Ising triangular-lattice fragment of five spins with a uniform cavity mode

With Pauli matrices X, Y, Z, and no cut-off on the quanta, whose energy is the unit,
H = h + a†a + gV(a + a†), g = 0.3,
h = 0.5(X₁ + X₂ + X₃ + X₄ + X₅) + 0.5(Z₁Z₂ + Z₂Z₃ + Z₃Z₄ + Z₃Z₅ + Z₄Z₅),
V = Z₁ + Z₂ + Z₃ + Z₄ + Z₅.
Enclose the lowest energy E.

Bounds are rounded outwards (lower ones down, upper ones up). Gaps come from the printed numbers.

h has the lowest level −2.990. With |A|² = A†A, dropping |a + gV|² leaves h − 0.09V² ≥ −3.245, where
V² = 5 + 2(Z₁Z₂ + Z₁Z₃ + Z₁Z₄ + Z₁Z₅ + Z₂Z₃ + Z₂Z₄ + Z₂Z₅ + Z₃Z₄ + Z₃Z₅ + Z₄Z₅).
The bound ignores the commutators
C = [h, V] = −i(Y₁ + Y₂ + Y₃ + Y₄ + Y₅),
D = [V, C] = −2(X₁ + X₂ + X₃ + X₄ + X₅),
C†C = 5 + 2(Y₁Y₂ + Y₁Y₃ + Y₁Y₄ + Y₁Y₅ + Y₂Y₃ + Y₂Y₄ + Y₂Y₅ + Y₃Y₄ + Y₃Y₅ + Y₄Y₅).

Eigenstates have ⟨[H, Va]⟩ = ⟨(C − V)a − gV²⟩ = 0. Adding cg times this and its adjoint turns the square into |a + g(1 − c)V − gcC|², and leaves h − g²[(1 + c²)V² − c(1 − c)D + c²C†C]. Its lowest level, a lower bound on E for any c, is at least −3.162 at c = 0.15, −3.151 at 0.2, −3.149 at 0.25, −3.155 at 0.3 and −3.193 at 0.4 (near the best of eleven values tried, 20 ms in all). For c = 0.25 the operator is
h − 0.095625V² + 0.016875D − 0.005625C†C = −0.50625 + 0.46625(X₁ + X₂ + X₃ + X₄ + X₅) − 0.01125(Y₁Y₂ + Y₁Y₃ + Y₁Y₄ + Y₁Y₅ + Y₂Y₃ + Y₂Y₄ + Y₂Y₅ + Y₃Y₄ + Y₃Y₅ + Y₄Y₅) + 0.30875(Z₁Z₂ + Z₂Z₃ + Z₃Z₄ + Z₃Z₅ + Z₄Z₅) − 0.19125(Z₁Z₃ + Z₁Z₄ + Z₁Z₅ + Z₂Z₄ + Z₂Z₅).

The adiabatic bound works with the coordinate q = (a + a†)/2 instead. The zero-point energy of an oscillator of frequency κ gives a†a ≥ (1 − κ²)q² − (1 − κ)/2, and what is left can be minimized at each q. The lowest level of h + 0.6qV is concave in q, so it lies above its chords, and its slope is at most 3 in size. At q = 0, ±0.25, …, ±1.75 it is at least −2.99, −3.022, −3.119, −3.28, −3.509, −3.803, −4.155, −4.558. With κ = 0.6 the worst piece is −2.99 − 0.128q + 0.64q² − 0.2, at q ≈ 0.100, so E ≥ −3.197. A finer and wider grid gives −3.159 at κ = 0.7, and a coherent state at q = 0 gives E ≤ −2.989.

Ritz gives −3.070 with 1 quantum, −3.0832 with 2 and −3.086169 with 4. From below, E ≥ x if every 32×32 pivot Fₙ = h + n − x − (n + 1)g²VFₙ₊₁⁻¹V is positive, where a completed square shows Fₙ ≥ n/2 for large n. With that and Ritz at 20 quanta, E is in [−3.0862551, −3.0862550] (90 ms). Relative to the shift from h's level (≈ 0.0963) the gaps are 165% (square), 65% (commutator) and 76% (adiabatic).

uncertified means | h | V² | D | C†C
lowest level at c = 0 | −2.93 | 3.45 | 8.96 | 6.20
at c = 0.25 | −2.95 | 3.31 | 8.84 | 6.36
Ritz state, with ⟨a†a⟩ ≈ 0.061 | −2.90 | 2.97 | 8.46 | 7.67

As g varies, with the lower bounds on the left:
g | square | commutator (c) | adiabatic (κ) | E | coherent state
0.075 | −3.004 | −2.999 (0.25) | −3.000 (0.98) | [−2.995, −2.994] | −2.989
0.15 | −3.046 | −3.024 (0.25) | −3.025 (0.93) | [−3.011, −3.010] | −2.989
0.225 | −3.122 | −3.071 (0.25) | −3.081 (0.82) | [−3.039, −3.038] | −2.989
0.3 | −3.245 | −3.149 (0.25) | −3.159 (0.7) | [−3.087, −3.086] | −2.989
0.45 | −3.882 | −3.718 (0.2) | −3.748 (0.1) | [−3.459, −3.458] | −3.264
0.6 | −6.853 | −6.830 (0.05) | −7.241 (0.05) | [−6.758, −6.757] | −6.740